Enclosing the natural occupation numbers of triplet H₂CBe

H₂CBe is planar (yz), with C–Be in that order along the twofold axis z. It has C–H = 1.10 Å, C–Be = 1.66 Å and ∠HCBe = 125°. Ĥ is the Coulomb Hamiltonian of 8 electrons (4 more are frozen) in 9 orbitals: 3a₁² 1b₂² 4a₁² 1b₁¹ 5a₁¹ of Hartree–Fock (ROHF) in cc-pVDZ, and the lowest 4 of the 5 virtual combinations closest to the ANO-RCC-MB space. Its rounded integrals define a finite-basis problem, not the continuum one. Energies are in mEh, with totals counted from E(ROHF) = −53.582 Eh. The spin-averaged Fock levels are 3a₁ −871 (56% on C), 1b₂ −547 (55% on C), 4a₁ −486 (65% on C), 1b₁ −126 (85% on C), 5a₁ −103 (98% on Be), 2b₂ 134 (96% on Be), 2b₁ 206 (85% on Be), 6a₁ 463 (45% on Be) and 3b₂ 661 (52% on H). Percentages are uncertified weights of orbitals on sets of like atoms and, below, of vectors in excitations i → a of the ROHF determinant (only the largest are listed).

ψ is the lowest of 1888 ³B₁ states (in C₂v), and n₁ ≥ … ≥ n₉ are the eigenvalues of its spin-summed one-electron density matrix. Given sharp floors L under its energy and β under the next level, bound them from the energies E and occupations of trial states φ: Ritz vectors in the Hartree–Fock determinant's Krylov spaces. Bounds are rounded outwards. Widths are taken from the printed bounds; other table entries, intermediate steps and diagnostics use unrounded values.

As an exception, sums of occupations come from their rounded bounds. The margin (±) from Weyl's inequality is rounded up.

The second ³B₁ level (49% 1b₁ → 2b₁), rounded down, is β = 188. A verified Cholesky factorization of Ĥ − β plus a rank-one term proves that only ψ lies below it (this step needs the whole matrix, and is not timed below). A converged Temple bound gives L ≈ −36.638. By Eckart, the angle between φ and ψ has sin²θ ≤ (E − L)/(β − L). Half of any orbital's occupation is a probability, sin²α, and no measurement separates two states by more than their angle, so α moves by at most θ. By min–max this holds for each n_k.

Krylov 4 lies 1.0303 above L, so θ ≤ arcsin √(1.0303/224.638) ≈ 0.06778. Its n₆ = 0.0178 has α = 0.0944, so ψ's lies between 2 sin²(0.0944 − θ) and 2 sin²(0.0944 + θ), in [0.001, 0.053]. Its n₃ = 1.9813 has α = 1.4740, so ψ's lies between 2 sin²(1.4740 − θ) and 2 sin²(1.4740 + θ), in [1.946, 1.999]. Weyl's inequality with the trace distance gives only n₆ = 0.0178 ± 0.136, which does not even prove it positive. The last column divides by the uncertified true n₆ = 0.0174.
φ | dimension | ms to find φ | E − L | θ ≤ | true θ (uncertified) | n₃ of φ | of ψ | n₆ of φ | of ψ | width/n₆
ROHF | 1 | <0.1 | 36.6 | 0.416 | 0.19 | 2 | [1.673, 2] | 0 | [0, 0.327] | 19
Krylov 2 | 2 | 5 | 5.56 | 0.159 | 0.11 | 1.9844 | [1.881, 2] | 0.0176 | [0, 0.125] | 7.2
Krylov 4 | 4 | 9 | 1.03 | 0.0678 | 0.054 | 1.9813 | [1.946, 1.999] | 0.0178 | [0.001, 0.053] | 3.0
Krylov 6 | 6 | 12 | 0.284 | 0.0356 | 0.027 | 1.9781 | [1.960, 1.991] | 0.0171 | [0.006, 0.033] | 1.6
Krylov 8 | 8 | 15 | 0.0646 | 0.0170 | 0.012 | 1.9772 | [1.969, 1.984] | 0.0175 | [0.011, 0.025] | 0.80
Krylov 12 | 12 | 21 | 0.00242 | 0.00328 | 0.0022 | 1.9770 | [1.9756, 1.9785] | 0.0173 | [0.0161, 0.0186] | 0.14
Krylov 16 | 16 | 27 | 0.000103 | 0.000676 | 0.00050 | 1.9770 | [1.97675, 1.97734] | 0.0174 | [0.01711, 0.01763] | 0.030

With Krylov 16's θ ≤ 0.000676:
occupation | φ's natural orbital | in φ | α | in ψ
n₁ | 72% 3a₁ | 1.99229 | 1.50866 | [1.99211, 1.99246]
n₂ | 100% 1b₂ | 1.98282 | 1.47797 | [1.98256, 1.98307]
n₃ | 72% 4a₁ | 1.97705 | 1.46346 | [1.97675, 1.97734]
n₄ | 100% 1b₁ | 0.99645 | 0.78362 | [0.9951, 0.9979]
n₅ | 100% 5a₁ | 0.99415 | 0.78247 | [0.9927, 0.9956]
n₆ | 90% 3b₂ | 0.01737 | 0.09333 | [0.01711, 0.01763]
n₇ | 100% 6a₁ | 0.01614 | 0.08995 | [0.01589, 0.01639]
n₈ | 100% 2b₁ | 0.01419 | 0.08432 | [0.01396, 0.01442]
n₉ | 90% 2b₂ | 0.00955 | 0.06915 | [0.00936, 0.00974]

The weak occupations, from n₆ on, add up to [0.0563, 0.0582], while 8 less the others gives [0.0536, 0.0608]. Between 0.02 and 1.98, a common rule for choosing active orbitals, lie n₃ to n₅, and provably no others. Lowering L by 0.1 would widen n₆ to [0.010, 0.027], by 1 to [0.001, 0.051] and by 10 to [0, 0.177].

Varying C–Be, with new orbitals, Krylov 16 gives:
C–Be | E − L | β − L | θ ≤ | n₃ of φ | of ψ | n₆ of φ | of ψ
1.40 Å | 3.64×10⁻⁵ | 271 | 0.000367 | 1.9806 (1b₂) | [1.98044, 1.98074] | 0.0190 (3b₂) | [0.01882, 0.01911]
1.66 Å | 0.000103 | 225 | 0.000676 | 1.9770 (4a₁) | [1.97675, 1.97734] | 0.0174 (3b₂) | [0.01711, 0.01763]
1.90 Å | 0.000501 | 181 | 0.00167 | 1.9605 (4a₁) | [1.9595, 1.9615] | 0.0263 (6a₁) | [0.0255, 0.0271]

So n₆ is lower at 1.66 Å than at any other value shown.